The one-dimensional soft-Coulomb model of [He–H–H–H]⁺

Four electrons on a continuous line repel by w(r) = 1/√(r² + 0.25), in atomic units. Fixed nuclei of charges 2, 1, 1 and 1 at x = −3, −1, 1 and 3 attract each with v(x) = −2/√((x + 3)² + 0.25) − 1/√((x + 1)² + 0.25) − 1/√((x − 1)² + 0.25) − 1/√((x − 3)² + 0.25). E is the lowest triplet. Nuclear repulsion is not included.

Bounds, including those on v and orbital energies, are rounded outwards (lower ones down, upper ones up). Gaps come from the printed numbers.

Cutting the line at ±10 with Neumann conditions can only lower E, and v ≥ −0.564 outside. With one, two, three or four electrons out there, their repulsion dropped and the rest bounded as below, the energy is at least −8.457 − 0.564 = −9.021, −6.336 − 2 × 0.564 = −7.464, −3.674 − 3 × 0.564 = −5.366 or −4 × 0.564 = −2.256. So a lower bound for |x| < 10 holds on the whole line, up to −9.021.

At the nuclei, v(−3) = −4 − 1/√4.25 − 1/√16.25 − 1/√36.25 = −4.899, v(−1) = −2/√4.25 − 2 − 1/√4.25 − 1/√16.25 = −3.703, v(1) = −2/√16.25 − 1/√4.25 − 2 − 1/√4.25 = −3.466 and v(3) = −2/√36.25 − 1/√16.25 − 1/√4.25 − 2 = −3.065. Inside the cuts, orbitals 1 to 5 have energies of at least −3.674, −2.979, −2.614, −2.147, −1.702. Dropping w gives E ≥ −2 × 3.674 − 2.979 − 2.614 = −12.941.

A preliminary trial state gives E ≤ −9.77. Bazley's inequality w ≥ P[P(w + c)⁻¹P]⁻¹P − c holds for any projection P and shift c > 0. If P keeps the orbital products with energy under the cutoff −9.77 + 6c, all others stay at or above −9.77, and a finite matrix gives the bound. Projected singly, the pairs in the orbitals (1,1,2,3), even or odd under exchange, would trade means for harmonic means:
pair | number | ⟨w⟩ | 1/⟨1/(w + 0.02)⟩ − 0.02
(1,1) even | 1 | 1.276 | 1.040
(1,2) odd | 1.5 | 0.551 − 0.102 ≈ 0.449 | 0.371
(1,2) even | 0.5 | 0.551 + 0.102 ≈ 0.653 | 0.425
(1,3) odd | 1.5 | 0.456 − 0.071 ≈ 0.385 | 0.285
(1,3) even | 0.5 | 0.456 + 0.071 ≈ 0.527 | 0.300
(2,3) odd | 1 | 0.702 − 0.260 ≈ 0.442 | 0.355
First order is about −12.941 + 1.276 + 1.5 × 0.449 + 0.5 × 0.653 + 1.5 × 0.385 + 0.5 × 0.527 + 0.442 ≈ −9.382. The cutoff −9.65 keeps 92 triplets and gives −9.883. The best trial state's main configurations in the first eight orbitals have these uncertified weights.
orbitals | energy | in that matrix's lowest state | in the best trial state
(1,1,2,3) | −2 × 3.674 − 2.979 − 2.614 = −12.941 | 0.5218 | 0.4931
(1,1,2,4) | −2 × 3.674 − 2.979 − 2.147 = −12.474 | 0.3811 | 0.3854
(1,1,3,4) | −2 × 3.674 − 2.614 − 2.147 = −12.109 | 0.0517 | 0.0574
(1,1,2,5) | −2 × 3.674 − 2.979 − 1.702 = −12.029 | 0.0149 | 0.0161
(1,2,3,5) | −3.674 − 2.979 − 2.614 − 1.702 = −10.969 | 0.0082 | 0.0105
(1,2,4,5) | −3.674 − 2.979 − 2.147 − 1.702 = −10.502 | 0.0036 | 0.0052
(1,1,3,5) | −2 × 3.674 − 2.614 − 1.702 = −11.664 | 0.0024 | 0.0030
all others | – | 0.0163 | 0.0293

Rayleigh–Ritz with walls at ±10 gives upper bounds, and gaps are relative to w's effect, 3.15.
c | cutoff | Neumann states | lower | upper | gap | time
0.02 | −9.65 | 92 | −9.89 | −9.76 | 4.1% | 60 ms
0.2 | −8.57 | 253 | −9.841 | −9.780 | 1.9% | 0.10 s
0.5 | −6.77 | 964 | −9.814 | −9.788 | 0.83% | 0.54 s
So −9.814 ≤ E ≤ −9.788. The trial state has ⟨Σw⟩ ≈ 2.79 and largest natural occupations 1.974, 0.998, 0.997, 0.019, with 1.76, 0.74, 0.67 and 0.83 electrons nearest to x = −3, −1, 1 and 3.

Moving the four nuclei gives:
spacings | nuclear repulsion | that plus E
1, 1, 1 | 4w(1) + 3w(2) + 2w(3) = 5.6905 | [−6.511, −6.476]
1.5, 1.5, 1.5 | 4w(1.5) + 3w(3) + 2w(4.5) = 3.9579 | [−6.850, −6.803]
2, 2, 2 | 4w(2) + 3w(4) + 2w(6) = 3.0167 | [−6.798, −6.771]
2.5, 2.5, 2.5 | 4w(2.5) + 3w(5) + 2w(7.5) = 2.4320 | [−6.705, −6.659]
3.5, 3.5, 3.5 | 4w(3.5) + 3w(7) + 2w(10.5) = 1.7491 | [−6.560, −6.488]
So along this path the total has a local minimum between (1, 1, 1) and (2, 2, 2).